Density-matrix bounds for carbonyl selenide (OCSe) as O–C–Se bends, (8e, 8o)

The model geometry is linear, with these bond lengths in Å: C–O 1.15; C–Se 1.71. From there the angle O–C–Se is set to θ = 105°, 120°, 135°, 150°, 165° and 180°. At each point H is the Coulomb Hamiltonian of 8 electrons in the 8 natural orbitals of a ¹A′ CASSCF/cc-pVDZ solution, with 20 inner orbitals (15 a′, 5 a″) kept full. This finite model is defined by its integrals in double precision, and its lower bounds say nothing about the continuum.

Orbitals at 165° (Cs labels; main atomic weights):
1 (a′): σ(C–O, C–Se); O 2p 39%, C 2s 32%
2 (a′): σ(C–O, C–Se); C 2p 37%, O 2p 28%, Se 4p 28%
3 (a′): in-plane π(C–O); O 2p 72%, C 2p 24%
4 (a″): π(C–O); O 2p 74%, C 2p 23%
5 (a′): in-plane π*(C–O, C–Se); C 2p 52%, O 2p 22%
6 (a″): π*(C–O, C–Se); C 2p 55%, O 2p 22%, non-valence 12%
7 (a′): σ*(C–O); C 2s 31%, O 2p 19%, C 2p 19%, non-valence 14%
8 (a′): σ*(C–Se); Se 4p 35%, C 2p 22%, non-valence 27%

E(θ) is H's lowest singlet eigenvalue, in millihartree (mEh) from −2512.553 hartree. The correlation energy will mean its depth below the restricted Hartree–Fock solution of H that is reached from Φ, the closed-shell determinant of these orbitals with most weight in that state. How do the lower bounds hold up along this path, and do MP2 or coupled cluster fall below them?

Energy bounds are rounded outwards (lower ones down, upper ones up), and MP2, CCSD and CCSD(T) energies towards E. The bounds' gaps, and the percentages that follow, come from the printed numbers.

⟨H⟩ is linear in the one- and two-electron density matrices (the moments), so its minimum under conditions that every state obeys is a lower bound, here certified in interval arithmetic. The minimizing moments are called the optimum. With annihilators a, occupations n = a†a and their total N, ⟨B†B⟩ ≥ 0 for any linear combination B of monomials aa (D), a†a† (Q) or a†a (G). For aaa (T1) or a†aa (T2), the three-electron terms cancel in ⟨B†B + BB†⟩ ≥ 0. The moments are spin-invariant, and obey the sum rules ⟨X(N − 8)⟩ = ⟨XS_z⟩ = 0 for X = 1 or a†a.

Full CI gives the trial state Ψ (¹A′), which is numerically exact, so the gaps below are the lower bounds' own slack.
θ | natural occupations | weight of Φ | correlation energy | E ≤
105° | 1.98 1.97 1.96 1.91 0.09 0.04 0.02 0.01 | 0.92 | 156 | 1.624
120° | 1.98 1.97 1.96 1.94 0.07 0.05 0.02 0.01 | 0.93 | 149 | −55.672
135° | 1.98 1.97 1.96 1.95 0.07 0.04 0.02 0.01 | 0.93 | 145 | −98.720
150° | 1.98 1.97 1.96 1.96 0.06 0.04 0.02 0.01 | 0.93 | 141 | −125.390
165° | 1.98 1.98 1.96 1.96 0.05 0.04 0.02 0.01 | 0.94 | 139 | −139.532
180° | 1.98 1.98 1.96 1.96 0.04 0.04 0.02 0.01 | 0.94 | 137 | −143.337

Lower bounds, with each gap as a share of the correlation energy:
θ | DQ | DQG | DQG+T1 | DQG+T1+T2
105° | −815 (523%) | −13.64 (9.8%) | −4.71 (4.1%) | 0.785 (0.54%)
120° | −824 (516%) | −67.89 (8.2%) | −60.83 (3.5%) | −56.399 (0.49%)
135° | −841 (512%) | −109.24 (7.3%) | −103.35 (3.2%) | −99.359 (0.44%)
150° | −856 (518%) | −135.09 (6.9%) | −129.73 (3.1%) | −125.992 (0.43%)
165° | −867 (523%) | −148.81 (6.7%) | −143.69 (3.0%) | −140.120 (0.42%)
180° | −876 (535%) | −152.82 (6.9%) | −147.41 (3.0%) | −143.933 (0.44%)
mean seconds | 0.4 | 0.6 | 1.5 | 10

Next is the DQG optimum, uncertified. An eigenvalue is the least value of a condition's mean square over B with coefficients of norm 1 (– if above −10⁻⁵).
θ | DQG gap | largest difference from Ψ's occupations | T1 eigenvalue | T2 eigenvalue | gap closed by T1
105° | 15.264 | 0.018 | −0.0080 | −0.011 | 59%
120° | 12.218 | 0.014 | −0.0070 | −0.010 | 58%
135° | 10.52 | 0.011 | −0.0066 | −0.010 | 56%
150° | 9.70 | 0.0088 | −0.0061 | −0.0092 | 55%
165° | 9.278 | 0.0068 | −0.0057 | −0.0083 | 55%
180° | 9.483 | 0.0052 | −0.0057 | −0.0078 | 57%

At 105°, where the DQG gap is largest in mEh, Ψ has the leading weights |22220000⟩ 0.918, |22202000⟩ 0.027, |22111100⟩ 0.015 (digits are occupations of that point's natural orbitals, in order). The DQG optimum violates T2, for example on orbitals 3 [π(C–O)], 4 [in-plane π(C–O)], 5 [in-plane π*(C–O)] and 6 [π*(C–O, C–Se)]. Take B₁ = a†₅↓a₆↑a₄↑ and B₂ = a†₆↓a₆↑a₃↑ (braces are anticommutators).
rounded mean of | Ψ | DQG
{B₁†, B₁} = n₄↑(1−n₅↓)n₆↑ + (1−n₄↑)n₅↓(1−n₆↑) = n₅↓ − n₄↑n₅↓ + n₄↑n₆↑ − n₅↓n₆↑ | 0.0406 | 0.0450
{B₂†, B₂} = n₃↑n₆↑(1−n₆↓) + (1−n₃↑)(1−n₆↑)n₆↓ | 0.0021 | 0.0007
{B₁†, B₂} = −[n₆↑ + (1−n₆↑)]a†₄↑a†₆↓a₅↓a₃↑ = −a†₄↑a†₆↓a₅↓a₃↑ | 0.0073 | 0.0101
In the last column the cross term's size exceeds the Cauchy–Schwarz limit √(0.0450×0.0007) = 0.0056. For B = B₁ − 3B₂, ⟨B†B + BB†⟩ = 0.0450 + 9×0.0007 − 6×0.0101 = −0.0093, against 0.0157 in Ψ. Alone, this 2×2 block gives E ≥ −13.55, closing 0.6% of the gap.

That optimum also violates T1, for example on orbitals 3 [π(C–O)], 4 [in-plane π(C–O)] and 6 [π*(C–O, C–Se)]. For B = a₆↑a₄↑a₃↑, {B†, B} = n₃↑n₄↑n₆↑ + (1−n₃↑)(1−n₄↑)(1−n₆↑) = 1 − n₃↑ − n₄↑ − n₆↑ + n₃↑n₄↑ + n₃↑n₆↑ + n₄↑n₆↑ has the mean 0.0007 in Ψ, but −0.0009 in that optimum. Alone, this inequality gives E ≥ −13.62, closing 0.1% of the gap.

At 165°, Ψ has the leading weights |22220000⟩ 0.939, |22111100⟩ 0.012, |22200200⟩ 0.0092. The DQG optimum violates T1, for example on orbitals 1 [σ(C–O, C–Se)], 4 [π(C–O)] and 6 [π*(C–O, C–Se)]. Take B₁ = a₆↑a₁↓a₁↑ and B₂ = a₆↑a₄↓a₄↑.
rounded mean of | Ψ | DQG
{B₁†, B₁} = n₁↑n₁↓n₆↑ + (1−n₁↑)(1−n₁↓)(1−n₆↑) = 1 − n₁↑ − n₁↓ − n₆↑ + n₁↑n₁↓ + n₁↑n₆↑ + n₁↓n₆↑ | 0.0214 | 0.0179
{B₂†, B₂} = n₄↑n₄↓n₆↑ + (1−n₄↑)(1−n₄↓)(1−n₆↑) | 0.0008 | −0.0005
{B₁†, B₂} = [n₆↑ + (1−n₆↑)]a†₁↑a†₁↓a₄↓a₄↑ = a†₁↑a†₁↓a₄↓a₄↑ | 0.0024 | 0.0048
The last column's −0.0005 for B₂ is already impossible, and the cross term makes it worse. For B = B₁ − 3B₂, ⟨B†B + BB†⟩ = 0.0179 − 9×0.0005 − 6×0.0048 = −0.0154, against 0.0142 in Ψ. Alone, this 2×2 block gives E ≥ −148.76, closing 0.5% of the gap.

That optimum also violates T2, for example on orbitals 3 [in-plane π(C–O)], 4 [π(C–O)], 5 [in-plane π*(C–O, C–Se)] and 6 [π*(C–O, C–Se)]. Take B₁ = a†₃↓a₄↓a₄↑ and B₂ = a†₅↑a₆↑a₄↑.
rounded mean of | Ψ | DQG
{B₁†, B₁} = (1−n₃↓)n₄↑n₄↓ + n₃↓(1−n₄↑)(1−n₄↓) = n₃↓ − n₃↓n₄↑ − n₃↓n₄↓ + n₄↑n₄↓ | 0.0233 | 0.0262
{B₂†, B₂} = n₄↑(1−n₅↑)n₆↑ + (1−n₄↑)n₅↑(1−n₆↑) | 0.0017 | 0.0003
{B₁†, B₂} = [n₄↑ + (1−n₄↑)]a†₄↓a†₅↑a₆↑a₃↓ = a†₄↓a†₅↑a₆↑a₃↓ | −0.0040 | −0.0054
In the last column the cross term's size exceeds the Cauchy–Schwarz limit √(0.0262×0.0003) = 0.0028. For B = B₁ + 4B₂, ⟨B†B + BB†⟩ = 0.0262 + 16×0.0003 − 8×0.0054 = −0.0122, against 0.0185 in Ψ. Alone, this 2×2 block gives E ≥ −148.79, closing 0.2% of the gap.

At 180°, Ψ has the leading weights |22220000⟩ 0.941, |22111100⟩ 0.013, |22200200⟩ 0.0091. The DQG optimum violates T1, for example on orbitals 1 [σ(C–Se)], 5 [π*(C–O, C–Se)] and 8 [σ*(C–Se)]. For B = a₈↑a₅↑a₁↓, {B†, B} = n₁↓n₅↑n₈↑ + (1−n₁↓)(1−n₅↑)(1−n₈↑) = 1 − n₁↓ − n₅↑ − n₈↑ + n₁↓n₅↑ + n₁↓n₈↑ + n₅↑n₈↑ has the mean 0.0018 in Ψ, but −0.0010 in that optimum. Alone, this inequality gives E ≥ −152.79, closing 0.3% of the gap.

MP2, CCSD (iterated from the CISD amplitudes) and CCSD(T) are floating-point values for the same H, on the restricted Hartree–Fock solution that Φ relaxes to.
θ | HOMO–LUMO gap (hartree) | MP2 | CCSD | CCSD(T)
105° | 0.70 | 5.5 | 5.1 | 3.11
120° | 0.70 | −51.6 | −52.6 | −54.47
135° | 0.67 | −93.9 | −96.0 | −97.66
150° | 0.73 | −121.0 | −123.0 | −124.41
165° | 0.82 | −136.0 | −137.4 | −138.59
180° | 0.93 | −140.8 | −141.3 | −142.42
All the values shown lie above the upper bounds, and so above E.

One point's lower bound and another's upper bound enclose E(105°) − E(180°), which the trial energies put at 144.961.
conditions | at least | at most | width over that
DQG | −13.64 − (−143.337) = 129.697 | 1.624 − (−152.82) = 154.444 | 17%
DQG+T1 | −4.71 − (−143.337) = 138.627 | 1.624 − (−147.41) = 149.034 | 7.2%
DQG+T1+T2 | 0.785 − (−143.337) = 144.122 | 1.624 − (−143.933) = 145.557 | 0.99%
DQG+T1+T2 proves that 180° is the lowest of these points in this orbital space, whereas DQG+T1 cannot rule out 165°.